Charge transfer with four strictly correlated electrons on 9 sites of a triangular lattice

A finite lattice model has four electrons, at most one per site. Along two unit vectors at 60°, the sites are A (1,0), B (0,1), C (1,1), D (2,1), E (6,0), F (7,0), G (5,1), H (6,1), J (7,1):

   A         E F
  B C D     G H J

The gate-screened pair energy 120(1/r − 1/√(r² + 36)) is rounded to w = 100, 50, 41, 22, 16, 13, 10, 9, 7, 6, 5, 4 at squared distances r² = 1, 3, 4, 9, 13, 16, 21, 25, 31, 36, 43, 49. For 0 ≤ x ≤ 0.75 the mean occupations are ρ = A 0.3, B 0.5, C 0.75 − x, D 0.55, E 0.8 − x, F 0.05 + x, G 0.5, H 0.55, J x. A plan is a mixture of configurations (lists of occupied sites) with these means, and V(x) is the least mean repulsion of any plan.

The pair energies are
    B   C   D  E   F   G   H   J
A 100 100  50  9   6  10   7   5
B     100  41  7   5   9   6   4
C         100 10   7  13   9   6
D             16  10  22  13   9
E                100 100 100  50
F                     50 100 100
G                        100  41
H                            100

Lower bounds. For a potential u on the sites, let c be the least of repulsion minus summed u over the 126 configurations. Averaging over a plan gives V(x) ≥ c + Σ u_i ρ_i(x), a line of slope u_F + u_J − u_C − u_E. Each u below is optimal at the stated x, and a configuration that attains c is in brackets.
1. At x = 0, u = (91, 88, 153, 107, 67, 11, 74, 64, 0) has c = 242 − 385 = −143 (ACEG) and Σuρ = 371.25 − 209x, so V ≥ 228.25 − 209x.
2. At x = 0.75, u = (3, 0, 8, 23, 115, 159, 110, 210, 157) has c = 212 − 429 = −217 (AFGJ) and Σuρ = 290 + 193x, so V ≥ 73 + 193x.
3. Lines 1 and 2 cross at x ≈ 0.39, where u = (33, 22, 38, 0, 78, 70, 85, 123, 59) has c = 186 − 226 = −40 (ACFG) and Σuρ = 225.45 + 13x, so V ≥ 185.45 + 13x.
4. Lines 1 and 3 cross at x ≈ 0.19, where u = (21, 19, 84, 37, 66, 11, 73, 64, 0) has c = 186 − 189 = −3 (ACFG) and Σuρ = 224.2 − 139x, so V ≥ 221.2 − 139x.
5. Lines 2 and 3 cross at x ≈ 0.62, where u = (4, 0, 9, 24, 115, 112, 110, 163, 110) has c = 215 − 339 = −124 (AEGJ) and Σuρ = 263.4 + 98x, so V ≥ 139.4 + 98x.
6. Lines 1 and 4 cross at x ≈ 0.10, where u = (22, 19, 84, 38, 67, 11, 74, 64, 0) has c = 242 − 247 = −5 (ACEG) and Σuρ = 226.35 − 140x, so V ≥ 221.35 − 140x.
7. Lines 3 and 4 cross at x ≈ 0.24, where u = (2, 0, 64, 17, 47, 39, 54, 92, 28) has c = 186 − 159 = 27 (ACFG) and Σuρ = 175.1 − 44x, so V ≥ 202.1 − 44x.
8. Lines 3 and 5 cross at x ≈ 0.54, where u = (33, 22, 38, 0, 78, 75, 79, 126, 73) has c = 175 − 223 = −48 (ACGJ) and Σuρ = 224.35 + 32x, so V ≥ 176.35 + 32x.
9. Lines 2 and 5 cross at x ≈ 0.70, where u = (3, 0, 8, 23, 115, 113, 110, 164, 111) has c = 212 − 337 = −125 (AFGJ) and Σuρ = 262.4 + 101x, so V ≥ 137.4 + 101x.
10. Lines 4 and 7 cross at x ≈ 0.20, where u = (2, 0, 65, 18, 47, 38, 54, 91, 27) has c = 186 − 159 = 27 (ACFG) and Σuρ = 175.8 − 47x, so V ≥ 202.8 − 47x.
11. Lines 3 and 7 cross at x ≈ 0.29, where u = (11, 0, 64, 26, 56, 48, 63, 101, 37) has c = 186 − 186 = 0 (ACFG) and Σuρ = 199.85 − 35x, so V ≥ 199.85 − 35x.
12. Lines 3 and 8 cross at x ≈ 0.48, where u = (33, 22, 38, 0, 78, 75, 87, 126, 65) has c = 175 − 223 = −48 (ACGJ) and Σuρ = 228.35 + 24x, so V ≥ 180.35 + 24x.
13. Lines 5 and 8 cross at x ≈ 0.56, where u = (11, 0, 16, 31, 109, 106, 110, 157, 104) has c = 186 − 305 = −119 (ADFH) and Σuρ = 266.2 + 85x, so V ≥ 147.2 + 85x.
14. Lines 3 and 12 cross at x ≈ 0.46, where u = (33, 22, 38, 0, 78, 72, 87, 126, 62) has c = 239 − 284 = −45 (ACGH) and Σuρ = 228.2 + 18x, so V ≥ 183.2 + 18x.

Upper bounds. At both ends, and wherever the highest line changes, a plan attains it:
x = 0: 0.25 ACEG + 0.2 BDEH + 0.2 CDEH + 0.15 BCEG + 0.1 BCDH + 0.05 ACGH + 0.05 BDFG costs 0.25·242 + 0.2·183 + 0.2·248 + 0.15·239 + 0.1·269 + 0.05·239 + 0.05·137 = 228.25.
Lines 1 and 6, x = 6.9/69 = 0.1: 0.3 BDEH + 0.2 CDEH + 0.15 BCEG + 0.1 ACFG + 0.1 ACGJ + 0.05 ACEG + 0.05 ACGH + 0.05 BDFG costs 0.3·183 + 0.2·248 + 0.15·239 + 0.1·186 + 0.1·175 + 0.05·242 + 0.05·239 + 0.05·137 = 207.35.
Lines 6 and 4, x = 0.15: 0.35 BDEH + 0.15 ACFG + 0.15 CDEH + 0.1 ACGJ + 0.1 BCEG + 0.05 ACGH + 0.05 BDFG + 0.05 CEGJ costs 0.35·183 + 0.15·186 + 0.15·248 + 0.1·175 + 0.1·239 + 0.05·239 + 0.05·137 + 0.05·220 = 200.35.
Lines 4 and 10, x = 18.4/92 = 0.2: 0.4 BDEH + 0.15 ACFG + 0.1 ACGJ + 0.1 CDEH + 0.1 CEGJ + 0.05 ACGH + 0.05 BCFG + 0.05 BDFG costs 0.4·183 + 0.15·186 + 0.1·175 + 0.1·248 + 0.1·220 + 0.05·239 + 0.05·184 + 0.05·137 = 193.4.
Lines 10 and 7, x = 0.7/3 = 7/30: 13/30 BDEH + 0.15 ACFG + 2/15 CEGJ + 0.1 ACGJ + 1/15 CDFH + 0.05 ACGH + 0.05 BDFG + 1/60 BCFG costs (13/30)·183 + 0.15·186 + (2/15)·220 + 0.1·175 + (1/15)·239 + 0.05·239 + 0.05·137 + (1/60)·184 = 1151/6.
Lines 7 and 11, x = 2.25/9 = 0.25: 0.4 BDEH + 0.15 ACFG + 0.15 CEGJ + 0.1 ACGJ + 0.05 ACGH + 0.05 BDFG + 0.05 BDFH + 0.05 CDFH costs 0.4·183 + 0.15·186 + 0.15·220 + 0.1·175 + 0.05·239 + 0.05·137 + 0.05·175 + 0.05·239 = 191.1.
Lines 11 and 3, x = 14.4/48 = 0.3: 0.3 BDEH + 0.2 BDFH + 0.2 CEGJ + 0.1 ACFG + 0.1 ACGJ + 0.05 ACGH + 0.05 ADFG costs 0.3·183 + 0.2·175 + 0.2·220 + 0.1·186 + 0.1·175 + 0.05·239 + 0.05·148 = 189.35.
Lines 3 and 14, x = 2.25/5 = 0.45: 0.5 BDFH + 0.2 CEGJ + 0.15 AEGJ + 0.05 ACGH + 0.05 ACGJ + 0.05 ADGJ costs 0.5·175 + 0.2·220 + 0.15·215 + 0.05·239 + 0.05·175 + 0.05·137 = 191.3.
Lines 14 and 12, x = 2.85/6 = 0.475: 0.5 BDFH + 0.2 CEGJ + 0.125 AEGJ + 0.075 ACGJ + 0.05 ADGJ + 0.025 AFGH + 0.025 AGHJ costs 0.5·175 + 0.2·220 + 0.125·215 + 0.075·175 + 0.05·137 + 0.025·273 + 0.025·263 = 191.75.
Lines 12 and 8, x = 4/8 = 0.5: 0.5 BDFH + 0.15 AEGJ + 0.15 CEGJ + 0.05 ACGJ + 0.05 ADGJ + 0.05 AGHJ + 0.05 CFGJ costs 0.5·175 + 0.15·215 + 0.15·220 + 0.05·175 + 0.05·137 + 0.05·263 + 0.05·217 = 192.35.
Lines 8 and 13, x = 29.15/53 = 0.55: 0.45 BDFH + 0.2 AEGJ + 0.15 CFGJ + 0.05 ADHJ + 0.05 AGHJ + 0.05 BDGJ + 0.05 CEGJ costs 0.45·175 + 0.2·215 + 0.15·217 + 0.05·184 + 0.05·263 + 0.05·126 + 0.05·220 = 193.95.
Lines 13 and 5, x = 7.8/13 = 0.6: 0.4 BDFH + 0.2 AEGJ + 0.15 CFGJ + 0.1 BDHJ + 0.05 AFGJ + 0.05 AGHJ + 0.05 DFGJ costs 0.4·175 + 0.2·215 + 0.15·217 + 0.1·173 + 0.05·212 + 0.05·263 + 0.05·232 = 198.2.
Lines 5 and 9, x = 2/3: 1/3 BDFH + 0.25 AFGJ + 0.1 BDHJ + 1/12 CFGJ + 1/15 BEGJ + 1/15 DEHJ + 0.05 AGHJ + 0.05 DFGJ costs (1/3)·175 + 0.25·212 + 0.1·173 + (1/12)·217 + (1/15)·211 + (1/15)·288 + 0.05·263 + 0.05·232 = 3071/15.
Lines 9 and 2, x = 64.4/92 = 0.7: 0.3 BDFH + 0.25 AFGJ + 0.1 BDHJ + 0.1 BFGJ + 0.1 DEHJ + 0.05 AGHJ + 0.05 CFGJ + 0.05 DFGJ costs 0.3·175 + 0.25·212 + 0.1·173 + 0.1·209 + 0.1·288 + 0.05·263 + 0.05·217 + 0.05·232 = 208.1.
x = 0.75: 0.25 AFGJ + 0.25 BDFH + 0.15 BFGJ + 0.1 BDHJ + 0.1 DFHJ + 0.05 AGHJ + 0.05 DEHJ + 0.05 DFGJ costs 0.25·212 + 0.25·175 + 0.15·209 + 0.1·173 + 0.1·332 + 0.05·263 + 0.05·288 + 0.05·232 = 217.75.
Mixing neighbouring plans attains it in between, so V is exact throughout. Its greatest sag below its end-to-end chord is 34.7, and relative to that the largest gap was 124% with 2 lines, 20% with 3 or 4, 9.3% with 5 or 6, 3.4% with 7, 1.5% with 8 to 12 and 0.20% with 13.

At a kink two potentials are optimal, so their difference stops a combination of counts n from fluctuating:
x | slope | in every optimal plan
0.1 | −209 → −140 | n(ABCD) = 2
0.15 | −140 → −139 | n(ADEG) = 2
0.2 | −139 → −47 | n(FHJ) = 1
7/30 | −47 → −44 | n(FHJ) − n(CD) = 0
0.25 | −44 → −35 | n(BC) = 1
0.3 | −35 → 13 | n(CD) = 1
0.45 | 13 → 18 | 3n(HJ) + 2n(FG) = 5
0.475 | 18 → 24 | n(FJ) = 1
0.5 | 24 → 32 | n(J) − n(G) = 0
0.55 | 32 → 85 | n(ABC) = 1
0.6 | 85 → 98 | 13n(ACD) + 6n(BG) = 19
2/3 | 98 → 101 | 2n(FHJ) + n(BEG) = 5
0.7 | 101 → 193 | n(FHJ) = 2
For any bias b between −139 and −47, V(x) − bx is least at x = 0.2.